Barta bounds for the 2pπ level of NLi⁹⁺ at R = 1.5

An electron in ℝ³ has H = −½Δ − 7/r_A − 3/r_B in atomic units, with A and B fixed 1.5 apart. With ξ = (r_A+r_B)/1.5 and η = (r_B−r_A)/1.5, 2pπ is ρe^(iφ)f(ξ)g(η), in cylindrical ρ and φ, where f has no node and g has no node. We enclose its energy E without any integral.

Bounds are rounded outwards (lower ones down, upper ones up). Gaps come from the printed bounds.

The atomic ψ = ρe^(iφ)exp(−(7/2)r_A) has Hψ/ψ = −49/8 − 3/r_B, which has no floor. With both cusps, ρe^(iφ)exp(−(7/2)r_A − (3/2)r_B) has Hψ/ψ = −29/4 − (21/4)cos θ, where AB subtends θ at the electron, so −25/2 ≤ E ≤ −2.

For E = −(8/9)p², 2r_Ar_B(H−E) acts on fg as the sum of
X = −(ξ²−1)∂² − 4ξ∂ + p²(ξ²−1) − 15ξ and Y = −(1−η²)∂² + 4η∂ + p²(1−η²) − 6η.
X's lowest eigenvalue α and Y's lowest β grow with p and cancel at 2pπ, so α + β ≥ 0 at some p proves E ≥ −(8/9)p². By Barta's inequality they lie within the ranges of Xf/f and Yg/g for positive trial functions.

From below, take p = 3.025, t = (ξ−1)/(ξ+1) in [0,1), and f = (ξ+1)^(0.48) e^(−3.025ξ)h(t). Then Xf/f has the term (6.05×2.48 − 15)ξ ≥ 0.004, and the rest is −3.864 − 0.7104t − [t(1−t)²h″ + (2 − 13.14t − 0.96t²)h′]/h. Put h = exp(∫v dt) with v = 0.05. That makes the rest
−3.964 − 0.0559t + 0.053t² − 0.0025t³,
whose turning and end values are −3.9640 at t = 0, −3.9791 at 0.55 and −3.9694 at 1. Adding the ξ term's 0.004, α ≥ −3.976.
Put g = exp(∫v dη) with v = 1.92 + 1.01η − 0.42η². Then Yg/g = 9.1506 − 6η − 9.1506η² − (1−η²)(4.6964 + 3.0384η − 0.5927η² − 0.8484η³ + 0.1764η⁴) + 4η(1.92 + 1.01η − 0.42η²)
= 4.4542 − 1.3584η + 0.1785η² + 2.2068η³ − 0.7691η⁴ − 0.8484η⁵ + 0.1764η⁶,
whose turning and end values are 4.0400 at η = −1, 4.8869 at −0.47, 4.0200 at 0.55, 4.0739 at 0.88 and 4.0400 at 1. So β ≥ 4.020, α + β ≥ 0.044, and E ≥ −(8/9)(3.025)² ≥ −8.134. Here and below, coefficients are shown rounded, but each step and value uses the exact ones.

From above, take p = 3.005, and f = (ξ+1)^(0.49) e^(−3.005ξ)h(t). Then Xf/f has the term (6.01×2.49 − 15)ξ ≤ −0.0351, and the rest is −3.9249 − 0.7301t − [t(1−t)²h″ + (2 − 13.04t − 0.98t²)h′]/h. Put h = exp(∫v dt) with v = 0.05. That makes the rest
−4.0249 − 0.0806t + 0.054t² − 0.0025t³,
whose turning and end values are −4.0249 at t = 0, −4.0561 at 0.79 and −4.0540 at 1. Adding the ξ term's −0.0351, α ≤ −4.060.
Put g = exp(∫v dη) with v = 2.1 + 0.59η − 0.2η². Then Yg/g = 9.0300 − 6η − 9.0300η² − (1−η²)(5 + 2.078η − 0.4919η² − 0.236η³ + 0.04η⁴) + 4η(2.1 + 0.59η − 0.2η²)
= 4.0300 + 0.322η − 1.1781η² + 1.514η³ − 0.5319η⁴ − 0.236η⁵ + 0.04η⁶,
whose turning and end values are 0.7600 at η = −1, 4.0586 at 0.22 and 3.9600 at 1. So β ≤ 4.059, α + β ≤ −0.001, and E ≤ −(8/9)(3.005)² ≤ −8.026.

At p = 3.025, α's floor −3.976 becomes −4.58 without the coefficient 0.05. At p = 3.025, β's floor 4.020 becomes −3.64 without the coefficient 1.92, 0.00 without the coefficient 1.01 and 2.36 without the coefficient −0.42. Without (ξ+1)^(0.48), Xf/f would fall like −2.9ξ and give no bound.

Tuning p and the polynomials in the two exponents, of the listed degrees in t and η, gives these bounds on E. It starts from a fit to the finite-difference results below. The slack is how far the floors lie under α and β at the true p.
degrees | lower | upper | gap/(−E) | slack under α, β | time
0, 0 | −22.3 | −5.2 | 212% | 0.6, 10 | 4 ms
0, 1 | −12.6 | −7.8 | 60% | 0.6, 4 | 30 ms
1, 2 | −8.30 | −8.02 | 3.5% | 0.0004, 0.4 | 80 ms
1, 3 | −8.100 | −8.051 | 0.61% | 0.0004, 0.06 | 70 ms
2, 4 | −8.0650 | −8.0602 | 0.060% | 2×10⁻⁵, 0.005 | 80 ms
3, 6 | −8.06238 | −8.06184 | 0.0067% | <10⁻⁶, 0.0003 | 0.1 s
4, 8 | −8.062219 | −8.062183 | 0.00045% | <10⁻⁶, 3×10⁻⁵ | 0.2 s

Finite differences, uncertified, give E ≈ −8.06220 and α = −β ≈ −4.045. At degree 3, the best Yg/g touches its floor at −1.00 (weight 0.02), 0.55 (weight 0.75) and 1.00 (weight 0.23), the weights being the Lagrange multipliers of the search for the highest floor. As a distribution these have ⟨η⟩ = 0.62 and ⟨η²⟩ = 0.48, against the true 0.63 and 0.46.